Bounds on the spread of a 4a₁ hole in hydrogen sulfide

Hydrogen sulfide, H₂S, lies in the yz plane, with z pointing from S along the bisector of its two equal bonds. It has S–H = 1.35 Å and ∠HSH = 92°. Ĥ is the Coulomb Hamiltonian of 8 electrons (10 more are frozen) in 6 orbitals: 4a₁² 2b₂² 5a₁² 2b₁² of Hartree–Fock (RHF) in cc-pVDZ, and the 2 virtual combinations closest to the STO-3G space. Its rounded integrals define a finite-basis problem, not the continuum one. Energies are in eV, with totals counted from E(RHF) = −398.694 Eh. The Fock levels are 4a₁ −26.56 (73% on S), 2b₂ −15.82 (52% on H), 5a₁ −13.48 (79% on S), 2b₁ −10.35 (100% on S), 3b₂ 10.07 (52% on S) and 6a₁ 12.13 (52% on H). Percentages are uncertified weights of orbitals on sets of like atoms and, below, of vectors in excitations i → a of the RHF determinant (only the largest are listed).

ψ is the lowest of 37 ¹A₁ states (in C₂v). An electron is suddenly removed from 4a₁. Bound the probability F(t) that the ion is left less than t above ψ, from k Lanczos steps on the normalized hole state. Their diagonal and off-diagonal elements a_k and b_k are fixed by its first 2k energy moments (ψ comes from an untimed, verified diagonalization). Bounds are rounded outwards. Widths are taken from the printed bounds; other table entries, intermediate steps and diagnostics use unrounded values.

The 4a₁ spin orbital has occupation 0.9968, and its hole spreads over 59 ²A₁ states with mean a₁ = 26.702, against Koopmans' 26.56. The variance, b₁² = 3.963², is 35% 2b₂ 5a₁ → 3b₂, 22% 4a₁² → 6a₁ and 14% 4a₁ 2b₂ → 3b₂. By Cantelli, F(23) ≤ 3.963²/(3.963² + 3.702²) ≈ 0.535 and F(35) ≥ 8.298²/(3.963² + 8.298²) ≈ 0.814.

With a₂ = 38.020 and b₂ = 12.057, the orthonormal polynomials at t = 29 are p₁ = 2.298/3.963 = 0.5799 and p₂ = (−9.020×0.5799 − 3.963)/12.057 = −0.7625. So a line at 29 can hold at most 1/(1 + 0.5799² + 0.7625²) ≈ 0.522. It does so when the Lanczos matrix is extended to 3×3 with the diagonal element 29 − 12.057×0.5799/(−0.7625) ≈ 38.2, which gives the rounded weights 0.4646 at 23.4, 0.5214 at 29 and 0.0140 at 50.5. By the Chebyshev–Markov–Stieltjes inequalities, its weight below t, without and with that line, encloses the true one: F(29) is in [0.464, 0.987]. No gap is needed.

The chain goes on with (a, b) = (44.9, 11.4), (52.2, 21.0), …, and 29 steps take 2 ms. The table bounds F(t), and its last row the most that any cell of a fine partition of the energy axis can hold:
t | k = 1 | k = 2 | k = 4 | k = 8 | k = 16 | k = 29
23 | [0, 0.535] | [0, 0.390] | [0, 0.324] | [0, 0.203] | [0.020, 0.167] | [0.156, 0.157]
25 | [0, 0.845] | [0, 0.832] | [0.028, 0.756] | [0.127, 0.691] | [0.218, 0.650] | [0.635, 0.636]
26 | [0, 0.970] | [0.005, 0.954] | [0.154, 0.840] | [0.341, 0.738] | [0.594, 0.661] | [0.635, 0.636]
27 | [0.005, 1] | [0.115, 0.975] | [0.292, 0.902] | [0.451, 0.792] | [0.624, 0.684] | [0.635, 0.636]
28 | [0.096, 1] | [0.300, 0.982] | [0.407, 0.949] | [0.514, 0.863] | [0.634, 0.743] | [0.635, 0.636]
29 | [0.251, 1] | [0.464, 0.987] | [0.505, 0.977] | [0.563, 0.939] | [0.657, 0.813] | [0.745, 0.746]
31 | [0.540, 1] | [0.669, 0.993] | [0.690, 0.990] | [0.730, 0.986] | [0.767, 0.980] | [0.958, 0.959]
35 | [0.814, 1] | [0.835, 0.999] | [0.902, 0.994] | [0.944, 0.990] | [0.977, 0.986] | [0.985, 0.986]
any one line | ≤ 1 | ≤ 0.96 | ≤ 0.74 | ≤ 0.64 | ≤ 0.49 | ≤ 0.48

Diagonalization (uncertified) finds the main lines 0.16 at 22.90 (70% 2b₁² → 6a₁), 0.48 at 24.86 (47% 4a₁ hole), 0.11 at 28.06 (40% 5a₁² → 6a₁) and 0.21 at 30.71 (66% 2b₂ 5a₁ → 3b₂). At k = 16, the moments prove that no state of the ion holds half of the 4a₁ hole, so the orbital picture fails for it.

For each hole, the same bounds on F at a window's two ends bound the weight in it:
hole | occupation | a₁ | b₁ | k | heaviest Ritz line | window | weight in it
4a₁ | 0.997 | 26.70 | 3.96 | 29 | 0.479 at 24.86 | 23 to 27 | [0.479, 0.480]
2b₂ | 0.987 | 16.25 | 3.55 | 28 | 0.974 at 15.72 | 14 to 18 | [0.973, 0.974]
5a₁ | 0.991 | 13.78 | 3.88 | 29 | 0.974 at 13.18 | 11 to 15 | [0.974, 0.975]
2b₁ | 1.000 | 10.38 | 3.31 | 24 | 0.978 at 9.90 | 8 to 12 | [0.977, 0.978]